Free energy of the three-state Potts ferromagnet in a field on the face-centred cubic lattice

The infinite face-centred cubic lattice has a site at each integer (x,y,z). Bonds join sites that differ by (1,0,0), (0,1,0), (0,0,1), (1,−1,0), (1,0,−1) or (0,1,−1). Each site has a colour a, b or c. δᵢⱼ is 1 for equal colours, uᵢ is 1 for colour a, and both are otherwise 0. The Boltzmann weight has a factor (11/10)^δᵢⱼ for each bond and (1/2)^uᵢ for each site. Z sums these weights on a box of N sites with free boundaries. Bound p = lim (ln Z)/N, which is −βf per site.

Bounds are rounded outwards (lower ones down, upper ones up), and the gaps between them come from the printed numbers.

Give the states a, b, c independent probabilities (3/19, 8/19, 8/19) on every site. By Gibbs–Bogoliubov, p is at least any state's entropy plus its mean log weight, here 1.0199 + 2.2770 ln(11/10) + (3/19) ln(1/2), so p ≥ 1.1274.

Order the sites by z, then y, then x, and write the weight as a product of one factor W per site, which depends on that site and on a few earlier ones, its shield. Summing over the last site turns its W into a number R(shield), and so on backwards, so each site multiplies Z by between min R and max R. Moving a positive factor from some sites in one W to their translates in another leaves p unchanged, and can make R more even. Site 0 is the origin, and its shield is the first k of 1, 2, … = (−1,0,0), (1,−1,0), (0,−1,0), (0,1,−1), (1,0,−1), (0,0,−1), (1,1,−1), (2,−1,0), (0,2,−1). Shield states are listed up to exchanging b and c.

With nothing moved, only the sites that interact with site 0 matter.
W = (11/10)^(δ₀₁ + δ₀₂ + δ₀₃ + δ₀₄ + δ₀₅ + δ₀₆) · (1/2)^u₀. The 365 sums run from R(aaaaaa) = 0.886 + 2 = 2.886 to R(bbbbbb) = 0.500 + 1.772 + 1 = 3.272.
Hence, rounding outwards, 2.885 ≤ e^p ≤ 3.272, and 1.059 ≤ p ≤ 1.186.

At k = 6, move factors from 2 to 0; 3 to 0; 4 to 0; 5 to 0 and 6 to 0.
W = (11/10)^(δ₀₁ + δ₀₂ + δ₀₃ + δ₀₄ + δ₀₅ + δ₀₆) · (1/2)^u₀ · (37/38)^(5u₀ − u₂ − u₃ − u₄ − u₅ − u₆). The 365 sums run from R(abbbcc) = 0.481 + 1.331 + 1.210 = 3.022 to R(bbbbbb) = 0.4376 + 1.7716 + 1 ≈ 3.209.
Hence, rounding outwards, 3.022 ≤ e^p ≤ 3.210, and 1.105 ≤ p ≤ 1.167.

Next, arbitrary moved factors are optimized for each side separately, the lower one by a local search. The upper bound is then the Markov entropy decomposition, which replaces the entropy per site by that of a site given its shield. Gaps are relative to Δ = p − 1.0582, the gain over uniformly random states, which is 0.0764 at the midpoint of the best bounds.
k | shield states | p ≥ | p ≤ | gap/Δ | time
6 | 365 | 1.128 | 1.145 | 22% | 0.2 s
7 | 1,094 | 1.128 | 1.142 | 18% | 1 s
8 | 3,281 | 1.129 | 1.142 | 17% | 3 s
9 | 9,842 | 1.1299 | 1.1393 | 12% | 10 s

Adding (0,2,−1) at k = 9 divides the gap by 1.4. The Bethe approximation, 1.1334, is not excluded by the bounds. At k = 7, the upper bound is 1.186 with nothing moved, 1.165 with one-site factors and 1.142 with pairs, as with all factors.

The local distribution that attains the k = 9 upper bound has, uncertified, ⟨δᵢⱼ⟩ = 0.427 and ⟨uᵢ⟩ = 0.155, against 0.380 and 0.158 in the product state. With the weight (1/2)^(uᵢ) changed to w^(uᵢ), w = 3/8 gives p ≤ 1.1011 and w = 2/3 gives p ≤ 1.1919. As p is convex in ln w, with slope ⟨uᵢ⟩, chords to p ≥ 1.1299 prove 0.10 ≤ ⟨uᵢ⟩ ≤ 0.22, averaged over sites.